Stability against breakup of charges (−2, +3, +2, −3) of masses (10, 5, 5, 1)

Four point charges move in continuous three-dimensional space, with H = Σ pᵢ²/2mᵢ + Σᵢ<ⱼ qᵢqⱼ/rᵢⱼ and ħ = 1. Particles 1 to 4 have charges −2, +3, +2, −3 and masses 10, 5, 5, 1. E is the bottom of the spectrum, at zero total momentum. Labels such as 12 name groups of particles. Is there a bound state, and by how much?

All bounds are rounded outwards (lower ones down, upper ones up), with T and the required −V rounded up. Percentages come from the printed numbers and, except the first trial function's, are rounded down.

By the HVZ theorem the continuum starts at the lowest breakup into two fragments. A trial energy proves binding only against lower bounds on those. A fragment with no attraction counts as 0, and a pair with attraction −g/r and ν = 1/mᵢ + 1/mⱼ has −g²/(2ν). Triples are bounded below by a verified local energy (Barta) or by their pairs. Upper bounds come from Gaussians or from their own breakups. Rounded outwards:
12: g = 6, ν = 0.3, energy −60
13: g = 4, ν = 0.3, energy [−26.667, −26.666]
24: g = 9, ν = 1.2, energy −33.75
34: g = 6, ν = 1.2, energy −15
123: [−60.084, −60.000], not shown to be below its pair 12
124: [−64.831, −64.672], at least 7.7% below its pair 12
134: [−26.709, −26.666], not shown to be below its pair 13
234: [−33.803, −33.750], not shown to be below its pair 24

The breakups are:
fragments | their charges | energy
12 + 34 | +1, −1 | −75
124 + 3 | −2, +2 | [−64.831, −64.672]
13 + 24 | 0, 0 | [−60.417, −60.416]
123 + 4 | +3, −3 | [−60.084, −60.000]
234 + 1 | +2, −2 | [−33.803, −33.750]
134 + 2 | −3, +3 | [−26.709, −26.666]
14 + 23 | −5, +5 | 0
The lowest is 12 + 34. If the lowest breakup has oppositely charged fragments, their 1/r tail binds them. So it's enough to get below the breakups whose fragments aren't oppositely charged, which lie at or above −60.417 (13 + 24). The fragments 12 + 34 already do, so the system is bound whatever a trial function gives.

A first trial function is exp(−Σ aᵢⱼrᵢⱼ²), with a₁₂ = 110, a₁₃ = 1.1, a₂₄ = 0.61, a₃₄ = 6.9 and the rest zero. Its kinetic energy is (3/2)Σaν ≈ (3/2)(110 × 0.3 + 1.1 × 0.3 + 0.61 × 1.2 + 6.9 × 1.2) ≈ 63.5. Each ⟨1/r⟩ is √(8/(πΩ)), where Ω is the pair's resistance in a network of conductances aᵢⱼ: Ω₁₂ = 0.009060, Ω₁₃ = 0.6033, Ω₁₄ = 0.6429, Ω₂₃ = 0.6062, Ω₂₄ = 0.6449, Ω₃₄ = 0.1372. The potential energy is −6 × 16.77 − 4 × 2.054 + 6 × 1.990 + 6 × 2.050 − 9 × 1.987 − 6 × 4.308 ≈ −128.3. The total, about −64.8, is 14% short of −75.000.

Sums of such Gaussians, with every aᵢⱼ locally optimized as a random search adds terms, under a growing cap on their widths, give in ball arithmetic the upper bounds U. Margins are relative, and rounded down.
Gaussians | U | margin below −75.000 | seconds
1 | −64.8 | −13.6% | 0.02
3 | −73.8 | −1.60% | 0.07
8 | −76.0 | 1.33% | 0.2
20 | −76.915 | 2.55% | 0.8
60 | −77.166 | 2.88% | 1.9
200 | −77.195 | 2.92% | 10

U first passes −75.000 with eight Gaussians. The system is bound, by at least 2.19. A separate splitting of H into triples gives E ≥ −83.18, so the binding energy is at most 8.18.

In the last trial state (⟨1/r⟩ is rounded so as to raise the energy, and ⟨r⟩ is uncertified):
pairs | qᵢqⱼ | ⟨1/r⟩ | ⟨r⟩ | ⟨r⟩ of the pair alone
12 | −6 | 19.562 | 0.0777 | 0.0750
13 | −4 | 3.3409 | 0.418 | 0.113
14 | +6 | 3.3428 | 0.427 | –
23 | +6 | 3.1024 | 0.423 | –
24 | −9 | 3.5590 | 0.424 | 0.200
34 | −6 | 5.0483 | 0.294 | 0.300
Its potential energy is thus V ≤ −154.38, and its kinetic energy is found to be T ≤ 195.76/m₁ + 195.56/m₂ + 15.960/m₃ + 15.318/m₄. For other masses the same state, best dilated, gives E ≤ −V²/(4T). That proves binding if it's below each breakup whose fragments don't have opposite charges, since a 1/r tail binds any that do. For example:
change | T | E ≤ | those breakups ≥ | verdict
m₁ × 0.8 | 82.092 | −72.58 | −58.37 (13 + 24) | bound
m₁ × 1.25 | 73.283 | −81.30 | −62.33 (13 + 24) | bound
m₂ × 0.8 | 86.976 | −68.50 | −59.07 (13 + 24) | bound
m₂ × 1.25 | 69.376 | −85.88 | −61.59 (13 + 24) | bound
m₃ × 0.8 | 77.996 | −76.39 | −56.61 (13 + 24) | bound
m₃ × 1.25 | 76.560 | −77.82 | −64.52 (13 + 24) | bound
m₄ × 0.8 | 81.028 | −73.53 | −54.60 (13 + 24) | bound
m₄ × 1.25 | 74.135 | −80.37 | −67.17 (13 + 24) | bound
At the original masses it's enough that −V ≥ 152.19 > √(4 × 77.198 × 75.000). The repulsions add up to at most 38.68 and can only raise thresholds, so they could all be 5.6% stronger.